Ground-state conditions on ⟨Z⟩ for the spin-1/2 XXZ model in a field on the diamond-decorated honeycomb lattice, J = (1, 1), Δ = 2, h = 5

Spins 1/2 with Pauli matrices X, Y, Z sit on the infinite honeycomb lattice with every bond replaced by a bonded pair of sites, each joined to both its ends. Its 2D cell has eight sites (A1, A2, B1 to B6), and B3(−1,0) is B3 shifted by (−1,0) cells. Each cell's 15 bonds form two symmetry classes:
class 1, J₁ = 1: A1–B1, A1–B2, A1–B3(−1,0), A1–B4(−1,0), A1–B5, A1–B6, A2–B1, A2–B2, A2–B3, A2–B4, A2–B5(0,1), A2–B6(0,1) (making a connected net)
class 2, J₂ = 1: B1–B2, B3–B4, B5–B6 (making dimers)
H = Σ J (XᵢXⱼ + YᵢYⱼ + Δ ZᵢZⱼ) − h Σ Zᵢ counts each bond once, with Δ = 2 and h = 5. Bound m(B), the mean of ⟨Z⟩ over the B sites, from both sides, for every periodic state that has the least energy per site, e.

Bounds and ranges are rounded outwards (lower ends down, upper ends up), and a tiny safety margin can shift even round values. Widths and percentages come from the printed numbers.

Let t₁, t₂ be the means of ⟨XX + YY⟩ over each class, z₁, z₂ those of ⟨ZZ⟩ over each class and m(A), m(B) those of ⟨Z⟩ over each letter's sites. Then e = 1.5 t₁ + 0.375 t₂ + 3z₁ + 0.75 z₂ − 1.25 m(A) − 3.75 m(B). Averaged over spin rotations about z, a bond has ⟨XX⟩ = ⟨YY⟩ = t/2. A ground state is stationary, ⟨[H, O]⟩ = 0 for any local O. It is also stable, ⟨P†[H, P]⟩ ≥ 0, as no local operator P can lower its energy (Bratteli–Kishimoto–Robinson). Both conditions are linear in the state, so they survive averaging over symmetries.

Call B1 site 0 and its neighbours A1, A2, B2 sites 1 to 3. Then
  [H, X₀]/2i = −5Y₀ + 2Y₀Z₁ + 2Y₀Z₂ + 2Y₀Z₃ − Z₀Y₁ − Z₀Y₂ − Z₀Y₃
  [H, Y₀]/2i = 5X₀ − 2X₀Z₁ − 2X₀Z₂ − 2X₀Z₃ + Z₀X₁ + Z₀X₂ + Z₀X₃
For P = aX₀ + ibY₀, stability reads a²(5m(B) − 4z₁ − 2z₂ − t₁ − 0.5 t₂) + 2ab(−5 + 4m(A) + 2m(B)) + b²(5m(B) − 4z₁ − 2z₂ − t₁ − 0.5 t₂) ≥ 0 for all real a and b. In particular a = ±b gives 14m(B) − 8z₁ − 4z₂ − 2t₁ − t₂ − 10 + 8m(A) ≥ 0 and 6m(B) − 8z₁ − 4z₂ − 2t₁ − t₂ + 10 − 8m(A) ≥ 0.
Stationarity of Y₀X₁, with equivalent strings merged and B3(−1,0) as site 4 and B4(−1,0) as site 5, is
  m(B) − m(A) − 2⟨X₀X₁Z₂⟩ + ⟨X₀X₁Z₃⟩ + 4⟨Y₀Y₁Z₄⟩ + 4⟨Y₀Y₁Z₅⟩ − ⟨Y₀Z₁Y₃⟩ − 2⟨Y₀Z₁Y₄⟩ − 2⟨Y₀Z₁Y₅⟩ + ⟨Z₀X₁X₂⟩ = 0.

Any state bounds e from above. These repeat a unit along the given cell vectors, perhaps with commuting or disjoint gates on top, so that interval arithmetic can evaluate them on the infinite lattice.
optimized unit | repeated by | e ≤
eight unentangled spins | (1,0) (0,1) | −4.75 + 10⁻⁶
eight spins with 15 commuting gates exp(−iθSᶻSᶻ), one a bond, in local axes | (1,0) (0,1) | −5.0037
one 16-site cluster | (1,0) (1,−2) | −4.9490
one 14-site and one 10-site cluster joined by three 4-site and one 3-site gate | (1,1) (1,−2) | −5.0079

The matrix ⟨P†Q⟩ over any list of operators is positive semidefinite in every state. A ground state averaged over symmetries keeps its energy, so entries can be equated under translations and 24 point operations, and many vanish or coincide by spin symmetries and time reversal. Optimizing over the remaining entries, or moments, is a semidefinite program, whose dual certificate is verified in interval arithmetic. Lists are centred on A1 and B1, with 1 included, and reach is the sum of an operator's sites' distances from the centre, in bonds. This positivity uses X, Y, Z to reach 4 (84+96); H's own bond strings to reach 6 (99+75); other Pauli strings on bonds to reach 4 (90+102); products of spins two steps apart to reach 3 (135+153). Stability uses X, Y, Z to reach 3 (66+48); bond strings to reach 2 (81+45). The equations come from those short products O of two listed operators whose commutator needs no new moment. Each row minimizes and maximizes m(B), and also e where no trial energy is assumed.
row | constraints | moments | equations | m(B) | width, of the possible 2 | e | seconds for m(B)
1 | positivity, and e at most the unentangled state's | 1008 | 0 | 0.836 to 1.000 | 8.2% | ≥ −5.0155 | 5
2 | positivity, and e at most the best trial state's | 1008 | 0 | 0.956 to 0.979 | 1.2% | ≥ −5.0155 | 5
3 | positivity and stationarity, with no trial state | 1008 | 21 | −1.000 to 1.000 | 100% | −5.0154 to 8.7501 | 4
4 | row 3, and stability for P on one site | 1008 | 21 | −0.238 to 0.973 | 61% | −5.0154 to −1.4687 | 6
5 | row 3, and stability for sums of one-site operators | 1026 | 23 | −0.023 to 0.970 | 50% | −5.0154 to −1.6382 | 5
6 | row 5, with bond strings in those sums | 1298 | 59 | −0.001 to 0.970 | 49% | −5.0154 to −2.6592 | 9
7 | row 6 without stationarity | 1298 | 0 | −0.037 to 0.977* | 51% | −5.0155 to −2.5389* | 26
8 | row 6, and e at most the best trial state's | 1298 | 59 | 0.965 to 0.970 | 0.25% | ≥ −5.0154 | 6
9 | row 8 with longer lists | 3452 | 183 | 0.965 to 0.970 | 0.25% | ≥ −5.0153 | 49

A * marks a valid bound from a solve that stopped short. A row inherits any bound of a row whose constraints it includes, where that is tighter than its own solve gave. Row 9 takes X, Y, Z to reach 6 (183+204); H's own bond strings to reach 8 (135+147); other Pauli strings on bonds to reach 6 (198+150) for positivity and X, Y, Z to reach 4 (84+96); bond strings to reach 3 (135+117) for stability. The trial energy alone (row 2) leaves a window of 0.023, stability and stationarity alone (row 6) leave 0.971, and together (row 8) they leave 0.005. With no wavefunction at all, the conditions prove e ≤ −2.6592, which is weaker than even the unentangled state.

The rows' certificates aren't printed. Row 9 gives the best lower bound on e, and a trial state the best upper one. So −5.0153 ≤ e ≤ −5.0079, which is 0.2579 to 0.2653 below the unentangled state's −4.75. Diagonalizing 16 sites with periods (1,0) (1,−2) gives an uncertified −5.0192, which the lower bound rules out for the infinite lattice.
The result is 0.965 ≤ m(B) ≤ 0.970, from row 8. The unentangled state has 1.000, which is ruled out, and the best trial state has 0.970. Row 8 also bounds other symmetry-averaged means:
mean | proved range
t₁ | −0.347 to −0.340
t₂ | 0.053 to 0.065
z₁ | −0.910 to −0.904
XX on A1–A2 (2 steps apart) | 0.026 to 0.037
XX on A1–B3 (3 steps apart) | −0.011 to −0.002
XX on A1–A1(1,0) (4 steps apart) | −0.008 to 0.014

At other fields, row 6 needs no trial state to give:
h | m(B) | e | width of e's range, relative to its lower end
2 | −0.372 to 0.970 | −3.5155 to −1.5650 | 55%
3 | −0.071 to 0.970 | −4.0154 to −1.7805 | 56%
4 | −0.001 to 0.970 | −4.5154 to −2.1819 | 52%
6 | −0.001 to 0.970 | −5.5154 to −2.9999 | 46%
7 | −0.001 to 0.970 | −6.0154 to −3.2499 | 46%
9 | 0.968 to 0.970 | −7.0154 to −7.0097 | 0.081%